Stretching zero-point energy of acetyl isocyanate

Consider the 8 bonds of acetyl isocyanate (SMILES CC(=O)N=C=O), with the dihedral O–C–N–C near 0°, leaving out all other motion: 1 is C–C (1.505 Å, a = 1.83 Å⁻¹); 2 is C–O (1.203 Å, a = 2.24 Å⁻¹); 3 is C–N (1.421 Å, a = 2.14 Å⁻¹); 4 is C–N (1.218 Å, a = 2.17 Å⁻¹); 5 is C–O (1.164 Å, a = 2.32 Å⁻¹); 6 and 7 are C–H (1.102 Å, a = 1.92 Å⁻¹); 8 is C–H (1.097 Å, a = 1.91 Å⁻¹). With Δrᵢ a bond's extension and aᵢ its Morse parameter, let xᵢ = aᵢΔrᵢ ∈ ℝ, pᵢ = −i∂/∂xᵢ and yᵢ = 1 − exp(−xᵢ). Wilson's kinetic matrix and B3LYP/def2-SVP force constants, rounded and without couplings under 0.4%, give symmetric matrices g and f. In cm⁻¹, H = p·gp + y·fy, with

p·gp = 9.41p₁² + 12.3(p₂² + p₄²) + 11.9p₃² + 13.2p₅² + 66.8(p₆² + p₇²) + 66.1p₈² − 6.7p₁p₂ − 4.2p₁p₃ − 3.3(p₁p₆ + p₁p₇ + p₁p₈) − 7.2p₂p₃ − 7.9p₃p₄ − 14p₄p₅ − 3p₆p₇ − 3.6(p₆p₈ + p₇p₈),
y·fy = 35000y₁² + 70000y₂² + 28000y₃² + 77600y₄² + 79000y₅² + 36200(y₆² + y₇²) + 37900y₈² + 7200y₁y₂ + 5500y₁y₃ + 530y₁y₅ + 730(y₁y₆ + y₁y₇) + 16000y₂y₃ − 2800y₂y₄ + 2700y₂y₅ + 3100y₃y₄ − 4400y₃y₅ + 11000y₄y₅ + 310y₆y₇.

Bound its lowest eigenvalue E. All claims are about this model, not about experiment.

Bounds, including any figure marked "at least", are rounded outwards (lower ones down, upper ones up); within lower bounds, ε and d·η/2 are rounded up, and the bonds' energies down. The percentages below come from the printed numbers.

Uncoupled, each bond would be a Morse oscillator with energy √(gᵢᵢfᵢᵢ) − gᵢᵢ/4, in all 571.538 + 924.826 + 574.260 + 973.900 + 1017.876 + 2·1538.343 + 1566.254 = 8705.340. Since |2gᵢⱼpᵢpⱼ| ≤ ε(gᵢᵢpᵢ² + gⱼⱼpⱼ²) for ε = |gᵢⱼ|/√(gᵢᵢgⱼⱼ), and likewise for f, paying for the cross terms leaves the shares (0.29, 0.39, 0.176, 0.123, 0.45, 0.883, 0.883, 0.877) of the gᵢᵢ and (0.811, 0.708, 0.65, 0.876, 0.857, 0.984, 0.984, 1) of the fᵢᵢ. So E ≥ 277.63 + 486.38 + 194.71 + 320.31 + 632.67 + 2·1434.76 + 1467.75 = 6248.97, and with one quantum in bond 3 the next level is at least 6635.26.

Completing a square with any vector field F(x) gives p·gp ≥ div F − F·g⁻¹F. Take F = N(y − η) for a matrix N with diagonal d, so that div F = Σdᵢ(1 − yᵢ), and put η = f⁻¹d/2. What remains is a quadratic form, and

E ≥ tr N − d·η/2 whenever f − Nᵀg⁻¹N ⪰ 0.

For N = diag(303.6, 635.3, 271.9, 481.4, 647.5, 1473.8, 1473.8, 1490.6) that matrix has the pivots 22400, 24000, 18500, 38100, 12300, 2950, 2380, 3.22, and E ≥ 6777.9 − 48.66. The choice N = √(gf) makes the matrix vanish. Its trace is half the sum of the harmonic frequencies 826.5, 1119.2, 1496.2, 1845.2, 2398.9, 3050.7, 3138.1, 3196.9, which before their rounding is at least 8535.77. It has d = (543.94, 899.56, 521.74, 911.81, 967.73, 1554.40, 1554.40, 1582.21) and η = (0.00616, 0.00526, 0.00737, 0.00541, 0.00584, 0.0213, 0.0213, 0.0209), whose unrounded values give d·η/2 ≤ 60.91.

From above, take the product of exp(−bᵢ(1 − mᵢ)xᵢ + bᵢyᵢ), with b = (60.99, 75.44, 48.51, 79.43, 77.36, 23.28, 23.28, 23.95) and means ⟨y⟩ = m = (0.0065, 0.00534, 0.00831, 0.00579, 0.00618, 0.0213, 0.0213, 0.0209). Its energy is 4322.88 (kinetic) + 4322.39 (variances) + 62.37 (m·fm). Ritz's method multiplies it by polynomials in y. Each distance below is to the best opposite bound, 8474.86 or 8476.2, relative to the anharmonic correction 60.91.

method | bound | distance | time
N diagonal | ≥ 6729.24 | 2870% | 30 ms
N on bonds that meet (30 entries) | ≥ 8332.1 | 237% | 60 ms
N full (64 entries) | ≥ 8474.86 | 2.2% | 30 ms
degree 0 (1 function) | ≤ 8707.7 | 382% | 50 ms
degree 2 (45 functions) | ≤ 8504.2 | 48% | 60 ms
degree 4 (495 functions) | ≤ 8479.5 | 7.6% | 80 ms
degree 6 (3003 functions) | ≤ 8476.2 | 2.2% | 200 ms

Temple's inequality cannot start, since 6635.26 is 1840 below the trial energy. So 8474.86 ≤ E ≤ 8476.2 for acetyl isocyanate, and the uncoupled value is too high by at least 220.

Forcing some entries of N to zero, and maximizing its trace again, shows what the 5 kinds of pair with the largest |NᵢⱼNⱼᵢ| are worth; the loss is the fall in the lower bound. Couplings are relative to the geometric mean of the diagonal, and the correlation of the y's is the Ritz state's.

pairs | bonds | in g | in f | correlation | loss
(4,5) | C–N, C–O | −0.549 | 0.070 | −0.335 | 490
(3,4) | C–N, C–N | −0.326 | 0.033 | −0.201 | 190
(1,2) | C–C, C–O | −0.311 | 0.073 | −0.184 | 190
(1,3) | C–C, C–N | −0.198 | 0.088 | −0.158 | 94
(3,5) | C–N, C–O | 0 | −0.047 | −0.002 | 53

For other masses, recalculate the full N, and the Ritz value at degree 6 with b and m adapted to the new g. A deuteron on bond 6 makes g₆₆ = 35.99 and 8067.7 ≤ E ≤ 8069.0. A deuteron on bond 8 makes g₈₈ = 35.61 and 8060.2 ≤ E ≤ 8061.6. In this model deuterium therefore prefers bond 8 (C–H), by at least 6.1 cm⁻¹.

Gaps and ratios use the printed bounds unless stated. Intermediate decimals and uncertified values are each rounded from full precision. The final lower bound is that of the full N, kept to eight decimals.